Casimir bounds for a Heisenberg magnet on the infinite square lattice with a triangle on each bond

Site i has spin sᵢ and spin vector Sᵢ (ħ = 1), for which its name also stands. Letters name the sites of a cell, subscripts give the cell's coordinates, and H is the sum of h over all translations. Enclose the ground-state energy per cell, e₀, for
  (a) h = −a₀₀·a₁₀ − a₀₀·a₀₁ + 3a₀₀·b₀₀ + 3a₁₀·b₀₀ + 3a₀₀·c₀₀ + 3a₀₁·c₀₀, with all spins 5/2
  (b) h = a₀₀·a₁₀ + a₀₀·a₀₁ + 3a₀₀·b₀₀ + 3a₁₀·b₀₀ + 3a₀₀·c₀₀ + 3a₀₁·c₀₀, with spin 1/2 on site a; 1 on sites b and c
  (c) h = a₀₀·a₁₀ + a₀₀·a₀₁ + 5a₀₀·b₀₀ + 5a₁₀·b₀₀ + 5a₀₀·c₀₀ + 5a₀₁·c₀₀, with all spins 5/2

Bounds are rounded outwards (lower ones down, upper ones up). Percentages come from the rounded numbers as printed.

(a) Giving each term its own lowest eigenvalue, e₀ ≥ −235/2. Larger blocks can do better, and the addition of angular momenta solves some of them. Translates of a term count as the same term.

If the spins of two groups of sites add up to p ≥ q, the scalar product of their spin vectors is at least −q(p + 1). Allowing stars (a site with some of its neighbours), write h as the sum of the left sides in
  −a₀₀·a₁₀ ≥ −25/4
  −a₀₀·a₀₁ ≥ −25/4
  3a₁₁·(c₁₀ + b₀₁ + b₁₁ + c₁₁) ≥ −3·(5/2)·11 = −165/2
So e₀ ≥ −95. Allowing fully connected groups gains nothing. Allowing bipartite blocks (two groups with every bond between them) gains nothing.

For an upper bound, take the state, repeated in every cell, with
  a₀₀ᶻ = −5/2, b₀₀ᶻ = c₀₀ᶻ = 5/2
A bond between separate factors of the state gives ⟨Sᵢᶻ⟩⟨Sⱼᶻ⟩. This gives ⟨h⟩ = −(−5/2)·(−5/2) − (−5/2)·(−5/2) + 3·(−5/2)·(5/2) + 3·(5/2)·(−5/2) + 3·(−5/2)·(5/2) + 3·(5/2)·(−5/2) = −175/2 = −87.5.

Hence −95 ≤ e₀ ≤ −87.5, a gap of 8.6% of the trial energy's depth below the spectrum's mean (at 0).

(b) Term by term, e₀ ≥ −27/2.

Allowing stars, write h as the sum of the left sides in
  (5/2)a₁₁·(c₁₀ + b₀₁ + b₁₁ + c₁₁) ≥ −(5/2)·(1/2)·5 = −25/4
  (1/2)a₁₁·(a₁₀ + c₁₀ + a₀₁ + b₀₁ + b₁₁ + c₁₁ + a₂₁ + a₁₂) ≥ −(1/2)·(1/2)·7 = −7/4
The shared terms add up: 5/2 + 1/2 = 3 for a₀₁·c₀₀, a₁₀·b₀₀, a₀₀·b₀₀, a₀₀·c₀₀; (1/2)·2 = 1 for a₀₀·a₀₁, a₀₀·a₁₀. So e₀ ≥ −8. Allowing fully connected groups gains nothing. Allowing bipartite blocks gains nothing.

For an upper bound, take the state, repeated under the translations (x, y) with y even, with
  c₀₁ + b₀₂ + c₀₂ (spin 3) and a₀₂ coupled to spin 5/2 up, with scalar product −2 and ⟨c₀₁ᶻ⟩ = ⟨b₀₂ᶻ⟩ = ⟨c₀₂ᶻ⟩ = 20/21, ⟨a₀₂ᶻ⟩ = −5/14
  a₀₁ᶻ = −1/2, b₀₁ᶻ = 1
In a group of sites at its largest spin p, Sᵢ acts as sᵢ/p times the group's spin, and an inner bond gives sᵢsⱼ. The moments follow from a rule: if spins p and q are coupled to total spin S with Sᶻ = S, the first has the mean z component [S(S+1) + p(p+1) − q(q+1)]/(2S + 2). Two cells give e₀ ≤ [(−5/14)·(−5/14) + (−5/14)·(−1/2) + 3·(−2/3) + 3·(20/21)·(−5/14) + 3·(−2/3) + 3·(20/21)·(−1/2) + (−1/2)·(−1/2) + (−1/2)·(−5/14) + 3·(−1/2) + 3·(−1/2) + 3·(−1/2)·(20/21) + 3·(−2/3)]/2 = −85/14 ≤ −6.0714.

Hence −8 ≤ e₀ ≤ −6.0714, a gap of 32% of the trial energy's depth below the spectrum's mean (at 0).

(c) Term by term, e₀ ≥ −385/2.

Allowing stars, write h as the sum of the left sides in
  (9/2)a₁₁·(c₁₀ + b₀₁ + b₁₁ + c₁₁) ≥ −(9/2)·(5/2)·11 = −495/4
  (1/2)a₁₁·(a₁₀ + c₁₀ + a₀₁ + b₀₁ + b₁₁ + c₁₁ + a₂₁ + a₁₂) ≥ −(1/2)·(5/2)·21 = −105/4
Here 9/2 + 1/2 = 5 for a₀₁·c₀₀, a₁₀·b₀₀, a₀₀·b₀₀, a₀₀·c₀₀; (1/2)·2 = 1 for a₀₀·a₀₁, a₀₀·a₁₀. So e₀ ≥ −150.

Over all pairs of a group with total spin S, Σ Sᵢ·Sⱼ = [S(S+1) − Σ sᵢ(sᵢ+1)]/2. Allowing fully connected groups, write h as the sum of the left sides in
  4a₁₁·(c₁₀ + b₀₁ + b₁₁ + c₁₁) ≥ −4·(5/2)·11 = −110
  a₀₀·b₀₀ + a₀₀·a₁₀ + b₀₀·a₁₀ ≥ (3/4 − 3·(35/4))/2 = −51/4
  a₀₀·c₀₀ + a₀₀·a₀₁ + c₀₀·a₀₁ ≥ −51/4
Here 4 + 1 = 5 for a₀₁·c₀₀, a₁₀·b₀₀, a₀₀·b₀₀, a₀₀·c₀₀. So e₀ ≥ −271/2 = −135.5. Allowing bipartite blocks gains nothing.

For an upper bound, take the state, repeated in every cell, with
  a₀₀ᶻ = −5/2, b₀₀ᶻ = c₀₀ᶻ = 5/2
This gives ⟨h⟩ = (−5/2)·(−5/2) + (−5/2)·(−5/2) + 5·(−5/2)·(5/2) + 5·(5/2)·(−5/2) + 5·(−5/2)·(5/2) + 5·(5/2)·(−5/2) = −225/2 = −112.5.

Hence −135.5 ≤ e₀ ≤ −112.5, a gap of 20% of the trial energy's depth below the spectrum's mean (at 0).